Band minimum with anisotropic spin–orbit coupling, in an oblique lattice with plane group p1

A spin-½ particle in the infinite plane has H = p² + 0.6 p₁σy − 0.3 p₂σx + V, where p₁ and p₂ are the components of −i∇ along ∇x and across it (on the side of ∇y), and

V = 0.4 C₁ − 0.5 C₂ + 0.3 C₃
C₁ = cos x
C₂ = cos y
C₃ = sin(x − y)

The coordinates are the phases bᵢ·r of the cell's reciprocal basis, so ∇² = ∂x² + 0.5∂x∂y + 1.25∂y², with energies in units of ħ²b₁²/2m. Reciprocal vectors G = (h, j) have integer entries, and |G|² = h² + 0.5hj + 1.25j². Bound its least energy E₁ over all Bloch vectors. Γ is the point k = 0.

Bounds are rounded outwards (lower ones down, upper ones up), and squared distances are rounded up. Percentages come from the printed numbers.

Term by term V ≥ −(0.4×1 + 0.5×1 + 0.3×1) = −1.2, and subdividing the cell proves V ≥ v = −1.05. First bound E₀, the least energy of p² + V, whose eigenfunction is positive and so fully symmetric.

function | t = p² | mean square
f₁ = 1 | 0 | 1
f₂ = cos x | 1 | 1/2
f₃ = sin x | 1 | 1/2
f₄ = cos y | 1.25 | 1/2
f₅ = cos(x − y) | 1.75 | 1/2
f₆ = sin(x − y) | 1.75 | 1/2
f₇ = cos(x + y) | 2.75 | 1/2
f₈ = sin(x − 2y) | 5 | 1/2
f₉ = cos 2y | 5 | 1/2

C₁f₁ = f₂
C₂f₁ = f₄
C₃f₁ = f₆
Vf₁ = 0.4 f₂ − 0.5 f₄ + 0.3 f₆
C₁f₄ = (1/2) f₅ + (1/2) f₇
C₂f₄ = (1/2) f₁ + (1/2) f₉
C₃f₄ = (1/2) f₃ + (1/2) f₈
Vf₄ = −0.25 f₁ + 0.15 f₃ + 0.2 f₅ + 0.2 f₇ + 0.15 f₈ − 0.25 f₉

Orthogonal to f₁ and f₄, p² + V ≥ t + v ≥ 1 − 1.05 = −0.05. So E = −0.374 is a lower bound if the Schur complement of p² + V − E on f₁ and f₄ is nonnegative. Each other function lowers that by at most the product of its couplings over t + v − E, which leaves [[a, b], [b, c]], with
a = 0.374 − 0.08/0.324 − 0.045/1.074 ≥ 0.0851
c = 0.812 − 0.01125/0.324 − 0.02/1.074 − 0.02/2.074 − 0.0425/4.324 ≥ 0.7391
b = −0.25
As a > 0 and ac ≥ b², E₀ ≥ −0.374. From above, f₁ + u f₄ has energy (−0.5 u + 0.625 u²)/(1 + 0.5 u²), and u = 0.37 gives E₀ ≤ −0.093. More functions give −0.19725 ≤ E₀ ≤ −0.19724.

Without V the least energy is min [p² − 0.6 |p|] = −0.09, so E₁ ≥ −1.1400. Multiplying the minimizing spinor plane wave by that eigenfunction gives E₁ ≤ E₀ − 0.09 ≤ −0.2872. Completing squares, H = (p₁ + 0.3σy)² + (p₂ − 0.15σx)² − 0.1125 + V. A gauge field, even a matrix one, can't bring the kinetic energy below that of the spinor's modulus, so this diamagnetic inequality gives E₁ ≥ E₀ − 0.1125 ≥ −0.3098. Or give a share s of p² to the spin terms and the rest to V, and add the two parts' least energies. These rows include the best of s = 0.1, 0.2, …, 0.9:

s | spin part ≥ | lattice part ≥ | E₁ ≥
0.3 | −0.3000 | −0.2695 | −0.5695
0.5 | −0.1800 | −0.3495 | −0.5295
0.7 | −0.1286 | −0.4771 | −0.6057

The equal energies at ±k (time reversal) leave 1/2 of the zone, a polygon with corners (5/38, −10/19), (−5/38, 10/19), (23/38, −8/19), (15/38, 8/19) and (15/38, −11/19). Keep 82 spinor waves, and use H ≥ p² − 0.6 |p| − 1.05 on the rest, with |p| ≥ |G| − max |k|, in a Schur complement at energy 0.5, to get a lower matrix. Cut the domain into cells, and let μ be the lower matrix's least eigenvalue at k, which is at most the lowest band there. For any point c, μ − |k − c|² is concave in k, so its least value at the corners bounds the whole cell. With rounded entries, eight triangles give E₁ ≥ −0.3402:

corners | μ there | c | squared distance to c | least difference
(0, 0), (−5/38, 10/19), (15/38, 8/19) | −0.2383, −0.1924, −0.2019 | (0.14, 0.23) | 0.1019, 0.1433, 0.1349 | −0.3402
(5/38, −10/19), (0, 0), (5/19, −1/19) | −0.1924, −0.2383, −0.2903 | (0.22, −0.22) | 0.1387, 0.0847, 0.0405 | −0.3311
(5/38, −10/19), (23/38, −8/19), (5/19, −1/19) | −0.1924, −0.2019, −0.2903 | (0.26, −0.24) | 0.1374, 0.1290, 0.0442 | −0.3345
(5/38, −10/19), (23/38, −8/19), (15/38, −11/19) | −0.1924, −0.2019, −0.2019 | (0.38, −0.47) | 0.0727, 0.0593, 0.0143 | −0.2651
(5/19, −1/19), (0, 0), (15/76, 4/19) | −0.2903, −0.2383, −0.2690 | (0.24, 0.04) | 0.0102, 0.0644, 0.0346 | −0.3036
(5/19, −1/19), (15/76, 4/19), (15/38, 8/19) | −0.2903, −0.2690, −0.2019 | (0.31, 0.12) | 0.0435, 0.0179, 0.1333 | −0.3352
(5/19, −1/19), (1/2, 0), (15/38, 8/19) | −0.2903, −0.2663, −0.2019 | (0.31, 0.12) | 0.0435, 0.0427, 0.1333 | −0.3352
(5/19, −1/19), (23/38, −8/19), (1/2, 0) | −0.2903, −0.2019, −0.2663 | (0.39, −0.15) | 0.0218, 0.1091, 0.0485 | −0.3148

Ritz's value at about (0.299, −0.001), found by the bisection below, gives E₁ ≤ −0.292949. The slack is the distance to the best upper bound, as a share of E₀ − E₁ ≈ 0.0957. Now bisect the worst cell repeatedly, each half keeping its parent's bound if that is better. Here the corner values and distances aren't rounded.

method | E₁ ≥ | slack | time
diamagnetic | −0.3098 | 18% | –
sharing, s = 0.5 | −0.5295 | 247% | –
three triangles | −0.5412 | 259% | 15 ms
eight triangles | −0.3383 | 47% | 53 ms
30 triangles | −0.2950 | 2.1% | 0.2 s
120 triangles | −0.292950 | 0.0010% | 0.9 s

So −0.292950 ≤ E₁ ≤ −0.292949. At Γ the band is at least −0.2383, so the minimum isn't there. The spin terms gain between 1.06 and 1.07 times what they do without V. At other couplings:

spin–orbit terms times | E₀ − E₁ | without V | a near-best k
0.5 | [0.0240, 0.0241] | 0.0225 | (0.15, −0.001)
1 | [0.0956, 0.0958] | 0.0900 | (0.30, −0.0008)
1.5 | [0.2176, 0.2178] | 0.2025 | (0.52, −0.09)